Building a superpotential for a Cornell potential with a Gaussian contact term for strangeonium, one function at a time

In the continuum in three dimensions, H = −2∇² + V(r), in GeV and GeV⁻¹, for two quarks of mass 0.5, with V(r) = −0.5/r + 0.18r − 0.6e^(−r²). Bound the lowest level E with ℓ = 0 and with ℓ = 1 by factorizing H. Errors are relative to the kinetic energy.

Bounds are rounded outwards (lower ones down, upper ones up). Errors come from the printed numbers, unless stated otherwise.

For ℓ = 0 and any φ(r), let A = d/dr − 1/r + φ. On reduced radial functions H = 2A†A + L, where L = V + 2(φ′ + 2φ/r − φ²), so E ≥ inf L (Barta), as A†A ≥ 0. If the solution of Au = 0 has a finite norm and energy, it gives the upper bound ⟨L⟩. Maximizing inf L is a convex problem. Of 32 candidate terms, each step adds the one that does best and can be rounded and proved in interval arithmetic, with near ties going to the shorter formula. A few of the others, picked by rank, are compared with it, using unrounded and uncertified optima. The tables give each step's bounds, L at a few radii, and the time to round and prove the lower bound. Errors are measured from the middle of the node count's interval.

1. Alone, √(1 + r) leaves an error of 6.4%. Using a constant instead would make it 5.2 times as large, and using 1/(10 + r) instead would make it 7.6 times as large. With φ = 0.224√(1 + r), L = −0.5/r − 0.100352 + 0.079648r + 0.896√(1 + r)/r + 0.224/√(1 + r) − 0.6e^(−r²) ≥ 0.681, tightest at r ≈ 0.94 and 3.1. Here u = r exp(−56(1 + r)^(3/2)/375).
2. Adding r e^(−0.5r) removes 22% of the error. That gain would be 71% as large with r/(4 + r²), 57% with √(10 + r) and under 1% with 1/r. With φ = 0.24√(1 + r) − 0.03r e^(−0.5r), L = −0.5/r − 0.1152 + 0.0648r + 0.96√(1 + r)/r + 0.24/√(1 + r) + 0.0288r√(1 + r)e^(−0.5r) − 0.18e^(−0.5r) + 0.03r e^(−0.5r) − 0.0018r²e^(−r) − 0.6e^(−r²) ≥ 0.687, tightest at r ≈ 0.95 and 3.5. Here u = r exp(−0.16(1 + r)^(3/2) − 0.12e^(−0.5r) − 0.06r e^(−0.5r)).
3. Adding r/√(1 + r²) removes 75% of the error. That gain would be 64% as large with r/(4 + r²), 6.7% with √(5 + r) and under 1% with 1/r. With φ = 0.126√(1 + r) − 0.224r e^(−0.5r) + 0.3693r/√(1 + r²), φ′ = 0.063/√(1 + r) + 0.112(r − 2)e^(−0.5r) + 0.3693/(1 + r²)^(3/2) and L ≥ 0.703, tightest at r ≈ 1.0 and 4.0.

A validated node count gives 0.708262 < E < 0.708263, with a kinetic energy near 0.424.
step | lower | error | upper | error | L(0.4) | L(1.5) | L(2.8) | L(4.5) | L(8) | time
1 | 0.681 | 6.4% | 0.7095 | 0.29% | 1.010 | 0.709 | 0.683 | 0.709 | 0.885 | 20 ms
2 | 0.687 | 5.0% | 0.70871 | 0.11% | 1.065 | 0.717 | 0.693 | 0.695 | 0.794 | 30 ms
3 | 0.703 | 1.2% | 0.70838 | 0.028% | 0.7531 | 0.7118 | 0.7039 | 0.7034 | 0.7885 | 90 ms

Refitting without one term multiplies the final unrounded error by ∞ (√(1 + r)), 4.6 (r e^(−0.5r)) and 4.0 (r/√(1 + r²)). At step 3 the dual optimum (uncertified), the lowest-energy distribution that these terms can't rule out, puts probabilities 0.0019, 0.2704 and 0.7277 at r ≈ 0.05809, 1.025 and 3.940. Its ⟨r⟩ ≈ 3.14 and ⟨V⟩ ≈ 0.268 compare with the true 3.02 and 0.284.

For ℓ = 1, L = V + 2(φ′ + 4φ/r − φ²).

1. Alone, √(1 + r) leaves an error of 11%. Using a constant instead would make it 2.7 times as large, and using 1/(20 + r) instead would make it 3.5 times as large. With φ = 0.2√(1 + r), L = −0.5/r − 0.08 + 0.1r + 1.6√(1 + r)/r + 0.2/√(1 + r) − 0.6e^(−r²) ≥ 1.177, tightest at r ≈ 4.3. Here u = r² exp(−2(1 + r)^(3/2)/15).
2. Adding r e^(−0.5r) removes 91% of the error. That gain would be 98% as large with r/√(400 + r²). With φ = 0.23√(1 + r) − 0.143r e^(−0.5r), L = −0.5/r − 0.1058 + 0.0742r + 1.84√(1 + r)/r + 0.23/√(1 + r) + 0.13156r√(1 + r)e^(−0.5r) − 1.43e^(−0.5r) + 0.143r e^(−0.5r) − 0.040898r²e^(−r) − 0.6e^(−r²) ≥ 1.2258, tightest at r ≈ 2.8 and 5.8. Here u = r² exp(−23(1 + r)^(3/2)/150 − 0.572e^(−0.5r) − 0.286r e^(−0.5r)).
3. Adding r/√(400 + r²) removes 62% of the error. That gain would be 71% as large with r/(400 + r²). With φ = 0.16√(1 + r) − 0.06r e^(−0.5r) + 0.575r/√(400 + r²), φ′ = 0.08/√(1 + r) + 0.03(r − 2)e^(−0.5r) + 230/(400 + r²)^(3/2) and L ≥ 1.2287, tightest at r ≈ 3.4 and 6.7.

A validated node count gives 1.23044819 < E < 1.23044820, with a kinetic energy near 0.495.
step | lower | error | upper | error | L(1) | L(3) | L(4.6) | L(6.5) | L(10) | time
1 | 1.177 | 11% | 1.2349 | 0.90% | 1.703 | 1.220 | 1.179 | 1.240 | 1.461 | 10 ms
2 | 1.2258 | 0.94% | 1.23058 | 0.027% | 1.3297 | 1.2262 | 1.2281 | 1.2276 | 1.2950 | 30 ms
3 | 1.2287 | 0.35% | 1.2304557 | 0.0015% | 1.2465 | 1.2293 | 1.2298 | 1.2290 | 1.2411 | 70 ms

At step 3 the dual optimum (uncertified), the lowest-energy distribution that these terms can't rule out, puts probabilities 0.62 and 0.38 at r ≈ 3.35 and 7.05. Its ⟨r⟩ ≈ 4.76 and ⟨V⟩ ≈ 0.737 compare with the true 4.77 and 0.736.

These factorizations alone put the excitation energy between 0.5203 and 0.5275.